Laser alignment of (Z)-1-iodopropene at 20 GW/cm²

Treat (Z)-1-iodopropene (SMILES C/C=C\I) as a rigid rotor with polarizabilities 14.98, 10.11 and 8.4 Å³ along its principal axes of inertia a, b and c (B3LYP/def2-SVPD), in a linearly polarized, nonresonant laser. With no angular momentum about the polarization, a state is a function of the polarization's direction n = (x, y, z) in that frame. In GHz, with L = −i n×∇ on the unit sphere, rounded rotational constants, a coupling of 0.3163 per Å³·GW/cm² and an isotropic shift dropped,

H = 12.7 L_x² + 1.85 L_y² + 1.63 L_z² − 41.6x² − 10.8y².

Ignoring nuclear spin, bound the ground level E, the distance δ to the lowest level that is odd under n → −n, and the alignment ⟨x²⟩. All claims are about this model, not about experiment.

Bounds, including derived ones, are rounded outwards (lower ones down, upper ones up). Percentages come from the printed numbers.

Write X = x², Y = y² and Z = z², so that X + Y + Z = 1. Since ‖(iL_x − w·yz)ψ‖² ≥ 0, L_x² ≥ w(Z − Y) − w²YZ for any real w, and cyclically for the other axes. The choices w = (−0.19, 4.05, −3.86) give

12.7 L_x² ≥ −2.413(Z − Y) − 0.45847YZ,
1.85 L_y² ≥ 7.4925(X − Z) − 30.344625ZX,
1.63 L_z² ≥ −6.2918(Y − X) − 24.286348XY,

so H ≥ U ≈ −27.816X − 14.679Y − 9.906Z − 0.458YZ − 30.345ZX − 24.286XY. A quadratic on a triangle is lowest at a corner, or at a stationary point of an edge or of the inside. The corners give −27.816, −14.679 and −9.906, and the stationary points −29.090 at (0.795, 0, 0.205) and −29.095 at (0.77, 0.23, 0). Hence E ≥ −29.10, where the potential alone gives −41.6.

The table shows what each square is worth, with the other w's optimized again. If the w's add to zero, U is the local energy of the exponential of a quadratic form, as in Barta's method. Slack is the distance to the best upper bound below, −27.65204927, relative to the zero-point energy 13.9.

choice | bound | slack
all three free | −29.10 | 10%
sum zero: (−0.19, 4.1, −3.91) | −29.10 | 10%
without 12.7 L_x² | −29.13 | 11%
without 1.85 L_y² | −32.87 | 38%
without 1.63 L_z² | −32.16 | 32%

Here the third free parameter gains almost nothing over Barta's form.

From above, |x|³ has ⟨x²⟩ = 7/9 and energy 3.48·9/5 − 41.6·7/9 − 10.8/9, so E ≤ −27.29, too high by 2.6% of the zero-point energy. To converge, keep the spherical harmonics of one parity up to degree J (Ritz's upper bound), and among the rest replace the potential by −41.6. That lowers H and leaves only degree J + 2 coupled, while higher degrees lie above 1.63(J + 4)(J + 5) − 41.6.

J (even, odd) | E | odd level | δ | time
0, 1 | [−38, −17] | [−31.8, −23.6] | [−15, 15] | 10 ms
2, 3 | [−28.5, −26.6] | [−27.66, −27.34] | [−1.1, 1.2] | 10 ms
4, 5 | [−27.662, −27.622] | [−27.5546, −27.5505] | [0.067, 0.112] | 10 ms
6, 7 | [−27.65210, −27.65179] | [−27.553836, −27.553816] | [0.09795, 0.09829] | 20 ms
8, 9 | [−27.65205021, −27.65204927] | [−27.553832940, −27.553832897] | [0.0982163, 0.0982174] | 30 ms

This passes the three squares at J = 2. Without the laser δ would be 3.48, so it is now 0.028 of that. E is concave in the coefficient 41.6 of −x², with slope −⟨x²⟩. It is at least −27.34309 at 41.2 and −27.96161 at 42, and at most −27.65204 midway. So (−27.34309 + 27.65204)/0.4 ≤ ⟨x²⟩ ≤ (−27.65204 + 27.96161)/0.4, and the a axis of (Z)-1-iodopropene has 0.7723 ≤ ⟨x²⟩ ≤ 0.7740. The last Ritz state has means (0.773, 0.116, 0.111) for (X, Y, Z), uncertified.

Gaps and ratios use the printed bounds unless stated. Intermediate decimals and uncertified values are each rounded from full precision.